Anticommuting sets for an Ising model with transverse fields on some sites on a graph of seven sites and eleven bonds

Each site has a spin ½ with Pauli matrices X, Y, Z, and a string is a product of these. Enclose the lowest eigenvalue E₀ of
  (a) H = −2Z₁Z₂ − 2Z₁Z₃ − Z₂Z₄ − 4Z₃Z₄ − 4Z₃Z₅ − Z₃Z₆ − Z₃Z₇ − 2Z₄Z₅ − 4Z₄Z₆ − 4Z₄Z₇ − 4Z₆Z₇ − X₆ − X₇
  (b) H = −3Z₁Z₂ − 3Z₁Z₃ − 3Z₂Z₄ − 3Z₃Z₄ − 3Z₃Z₅ − 3Z₃Z₆ − 3Z₃Z₇ − 3Z₄Z₅ − 3Z₄Z₆ − 3Z₄Z₇ − 3Z₆Z₇ − X₃ − 4X₄ − 3X₅
  (c) H = −3Z₁Z₂ − 2Z₁Z₃ − 2Z₂Z₄ − 2Z₃Z₄ + Z₃Z₅ − 2Z₃Z₆ − 2Z₃Z₇ + Z₄Z₅ − 2Z₄Z₆ − 2Z₄Z₇ − 3Z₆Z₇ − 4X₃ − X₅ − X₇

Bounds are rounded outwards (lower ones down, upper ones up). Percentages come from the rounded numbers as printed.

(a) Giving each term its own lowest eigenvalue, E₀ ≥ −31. These terms anticommute:
  Z₃Z₆ with X₆
  Z₃Z₇ with X₇
  Z₄Z₆ with X₆
  Z₄Z₇ with X₇
  Z₆Z₇ with X₆, X₇
A sum Σ aP of mutually anticommuting strings squares to Σ a², so it is at least −√(Σ a²). Splitting the terms into such groups,
  −X₆ − 4Z₄Z₆ ≥ −√(1 + 16) = −√17
  −X₇ − 4Z₄Z₇ ≥ −√(1 + 16) = −√17
  −2Z₁Z₂ − 2Z₁Z₃ − Z₂Z₄ − 4Z₃Z₄ − 4Z₃Z₅ − 2Z₄Z₅ − Z₃Z₆ − Z₃Z₇ − 4Z₆Z₇ ≥ −21 (term by term)
and E₀ ≥ −21 − 2√17 ≥ −29.2463.

Putting a = ⟨P⟩ gives Σ⟨P⟩² ≤ 1 on any such set. These inequalities can be added with weights, even where the sets overlap. The weighted sets
  2 × {Z₁Z₂}
  2 × {Z₁Z₃}
  1 × {Z₂Z₄}
  4 × {Z₃Z₄}
  4 × {Z₃Z₅}
  2 × {Z₄Z₅}
  1 × {Z₃Z₆, X₆}
  4 × {Z₄Z₆, X₆}
  1 × {Z₃Z₇, X₇}
  4 × {Z₄Z₇, X₇}
  2 × {Z₆Z₇, X₆}
  2 × {Z₆Z₇, X₇}
add up to 2⟨Z₁Z₂⟩² + 2⟨Z₁Z₃⟩² + ⟨Z₂Z₄⟩² + 4⟨Z₃Z₄⟩² + 4⟨Z₃Z₅⟩² + ⟨Z₃Z₆⟩² + ⟨Z₃Z₇⟩² + 2⟨Z₄Z₅⟩² + 4⟨Z₄Z₆⟩² + 4⟨Z₄Z₇⟩² + 4⟨Z₆Z₇⟩² + 7⟨X₆⟩² + 7⟨X₇⟩² ≤ 29. By Cauchy–Schwarz, with each squared coupling divided by its coefficient in that sum,
  ⟨H⟩² ≤ 29·(4/2 + 4/2 + 1 + 16/4 + 16/4 + 1 + 1 + 4/2 + 16/4 + 16/4 + 16/4 + 1/7 + 1/7) = 5945/7,
so E₀ ≥ −29.1426.

For an upper bound, take the uniform mixture with Z₁Z₂ = Z₁Z₃ = Z₃Z₄ = Z₃Z₅ = Z₄Z₆ = Z₄Z₇ = 1. Only products of the fixed strings have nonzero means, so ⟨Z₂Z₄⟩ = ⟨Z₃Z₆⟩ = ⟨Z₃Z₇⟩ = ⟨Z₄Z₅⟩ = ⟨Z₆Z₇⟩ = 1, ⟨X₆⟩ = ⟨X₇⟩ = 0. This gives ⟨H⟩ = −2 − 2 − 1 − 4 − 4 − 1 − 1 − 2 − 4 − 4 − 4 = −29.

Hence −29.1426 ≤ E₀ ≤ −29, a gap of 0.49% of the trial energy's depth below the spectrum's mean (at 0). Numerically (uncertified) E₀ ≈ −29.1110, so the upper bound has 78% of the slack.

(b) Term by term, E₀ ≥ −41. These terms anticommute:
  Z₁Z₃ with X₃
  Z₂Z₄ with X₄
  Z₃Z₄ with X₃, X₄
  Z₃Z₅ with X₃, X₅
  Z₃Z₆ with X₃
  Z₃Z₇ with X₃
  Z₄Z₅ with X₄, X₅
  Z₄Z₆ with X₄
  Z₄Z₇ with X₄
Grouping the terms,
  −X₃ − 3Z₁Z₃ ≥ −√(1 + 9) = −√10
  −4X₄ − 3Z₂Z₄ ≥ −√(16 + 9) = −5
  −3X₅ − 3Z₃Z₅ ≥ −√(9 + 9) = −3√2
  −3Z₁Z₂ − 3Z₃Z₄ − 3Z₄Z₅ − 3Z₃Z₆ − 3Z₄Z₆ − 3Z₃Z₇ − 3Z₄Z₇ − 3Z₆Z₇ ≥ −24 (term by term)
and E₀ ≥ −29 − 3√2 − √10 ≥ −36.4050.

The weighted sets
  1 × {Z₁Z₂}
  1 × {Z₁Z₃, X₃}
  1 × {Z₂Z₄, X₄}
  1 × {Z₃Z₄, X₄}
  1 × {Z₃Z₅, X₅}
  1 × {Z₄Z₅, X₅}
  1 × {Z₃Z₆, X₃}
  1 × {Z₄Z₆, X₄}
  1 × {Z₃Z₇, X₃}
  1 × {Z₄Z₇, X₄}
  1 × {Z₆Z₇}
add up to ⟨Z₁Z₂⟩² + ⟨Z₁Z₃⟩² + ⟨Z₂Z₄⟩² + ⟨Z₃Z₄⟩² + ⟨Z₃Z₅⟩² + ⟨Z₃Z₆⟩² + ⟨Z₃Z₇⟩² + ⟨Z₄Z₅⟩² + ⟨Z₄Z₆⟩² + ⟨Z₄Z₇⟩² + ⟨Z₆Z₇⟩² + 3⟨X₃⟩² + 4⟨X₄⟩² + 2⟨X₅⟩² ≤ 11. By Cauchy–Schwarz,
  ⟨H⟩² ≤ 11·(9 + 9 + 9 + 9 + 9 + 9 + 9 + 9 + 9 + 9 + 9 + 1/3 + 16/4 + 9/2) = 7117/6,
so E₀ ≥ −34.4408.

For an upper bound, take these blocks side by side (unnormalized, with Z = 1 on ↑):
  4|↑↑↑⟩ + |↑↑↓⟩ on sites 1, 3 and 5, with ⟨Z₁⟩ = ⟨Z₃⟩ = ⟨Z₁Z₃⟩ = 1, ⟨X₃⟩ = 0, ⟨X₅⟩ = 8/17, ⟨Z₅⟩ = ⟨Z₃Z₅⟩ = 15/17
  7|↑↑↑⟩ + |↑↓↑⟩ on sites 2, 4 and 6, with ⟨Z₂⟩ = ⟨Z₆⟩ = 1, ⟨X₄⟩ = 7/25, ⟨Z₄⟩ = ⟨Z₂Z₄⟩ = ⟨Z₄Z₆⟩ = 24/25
  |↑⟩ on site 7, with ⟨Z₇⟩ = 1
A term's mean is the product of its parts' means in the blocks. This gives ⟨H⟩ = −3 − 3 − 3·(24/25) − 3·(24/25) − 3·(15/17) − 3 − 3 − 3·(24/25)·(15/17) − 3·(24/25) − 3·(24/25) − 3 − 4·(7/25) − 3·(8/17) = −34.24.

Hence −34.4408 ≤ E₀ ≤ −34.24, a gap of 0.59% of the trial energy's depth below the spectrum's mean (at 0). Numerically E₀ ≈ −34.2820, so the lower bound has 79% of the slack.

(c) Term by term, E₀ ≥ −28. These terms anticommute:
  Z₁Z₃ with X₃
  Z₃Z₄ with X₃
  Z₃Z₅ with X₃, X₅
  Z₃Z₆ with X₃
  Z₃Z₇ with X₃, X₇
  Z₄Z₅ with X₅
  Z₄Z₇ with X₇
  Z₆Z₇ with X₇
Grouping the terms,
  −4X₃ − 2Z₁Z₃ ≥ −√(16 + 4) = −2√5
  −X₅ + Z₃Z₅ ≥ −√(1 + 1) = −√2
  −X₇ − 3Z₆Z₇ ≥ −√(1 + 9) = −√10
  −3Z₁Z₂ − 2Z₂Z₄ − 2Z₃Z₄ + Z₄Z₅ − 2Z₃Z₆ − 2Z₄Z₆ − 2Z₃Z₇ − 2Z₄Z₇ ≥ −16 (term by term)
and E₀ ≥ −16 − √2 − 2√5 − √10 ≥ −25.0487.

The weighted sets
  3 × {Z₁Z₂}
  2 × {Z₁Z₃, X₃}
  2 × {Z₂Z₄}
  2 × {Z₃Z₄, X₃}
  1 × {Z₃Z₅, X₅}
  1 × {Z₄Z₅, X₅}
  2 × {Z₃Z₆, X₃}
  2 × {Z₄Z₆}
  2 × {Z₃Z₇, X₃}
  2 × {Z₄Z₇, X₇}
  3 × {Z₆Z₇, X₇}
add up to 3⟨Z₁Z₂⟩² + 2⟨Z₁Z₃⟩² + 2⟨Z₂Z₄⟩² + 2⟨Z₃Z₄⟩² + ⟨Z₃Z₅⟩² + 2⟨Z₃Z₆⟩² + 2⟨Z₃Z₇⟩² + ⟨Z₄Z₅⟩² + 2⟨Z₄Z₆⟩² + 2⟨Z₄Z₇⟩² + 3⟨Z₆Z₇⟩² + 8⟨X₃⟩² + 2⟨X₅⟩² + 5⟨X₇⟩² ≤ 22. By Cauchy–Schwarz,
  ⟨H⟩² ≤ 22·(9/3 + 4/2 + 4/2 + 4/2 + 1 + 4/2 + 4/2 + 1 + 4/2 + 4/2 + 9/3 + 16/8 + 1/2 + 1/5) = 2717/5,
so E₀ ≥ −23.3110.

For an upper bound, take these blocks side by side:
  |↓↓↓⟩ on sites 1, 2 and 4, with ⟨Z₁⟩ = ⟨Z₄⟩ = −1, ⟨Z₁Z₂⟩ = ⟨Z₂Z₄⟩ = 1
  |↑↓↓⟩ + 5|↓↓↓⟩ on sites 3, 6 and 7, with ⟨X₃⟩ = 5/13, ⟨Z₃⟩ = −12/13, ⟨Z₆⟩ = ⟨Z₇⟩ = −1, ⟨X₇⟩ = 0, ⟨Z₃Z₆⟩ = ⟨Z₃Z₇⟩ = 12/13, ⟨Z₆Z₇⟩ = 1
  4|↑⟩ + |↓⟩ on site 5, with ⟨X₅⟩ = 8/17, ⟨Z₅⟩ = 15/17
This gives ⟨H⟩ = −3 − 2·(−1)·(−12/13) − 2 − 2·(−12/13)·(−1) + (−12/13)·(15/17) − 2·(12/13) − 2·(12/13) + (−1)·(15/17) − 2·(−1)·(−1) − 2·(−1)·(−1) − 3 − 4·(5/13) − 8/17 = −5103/221 ≤ −23.0904.

Hence −23.3110 ≤ E₀ ≤ −23.0904, a gap of 0.96% of the trial energy's depth below the spectrum's mean (at 0). Numerically E₀ ≈ −23.1697, so the lower bound has 64% of the slack.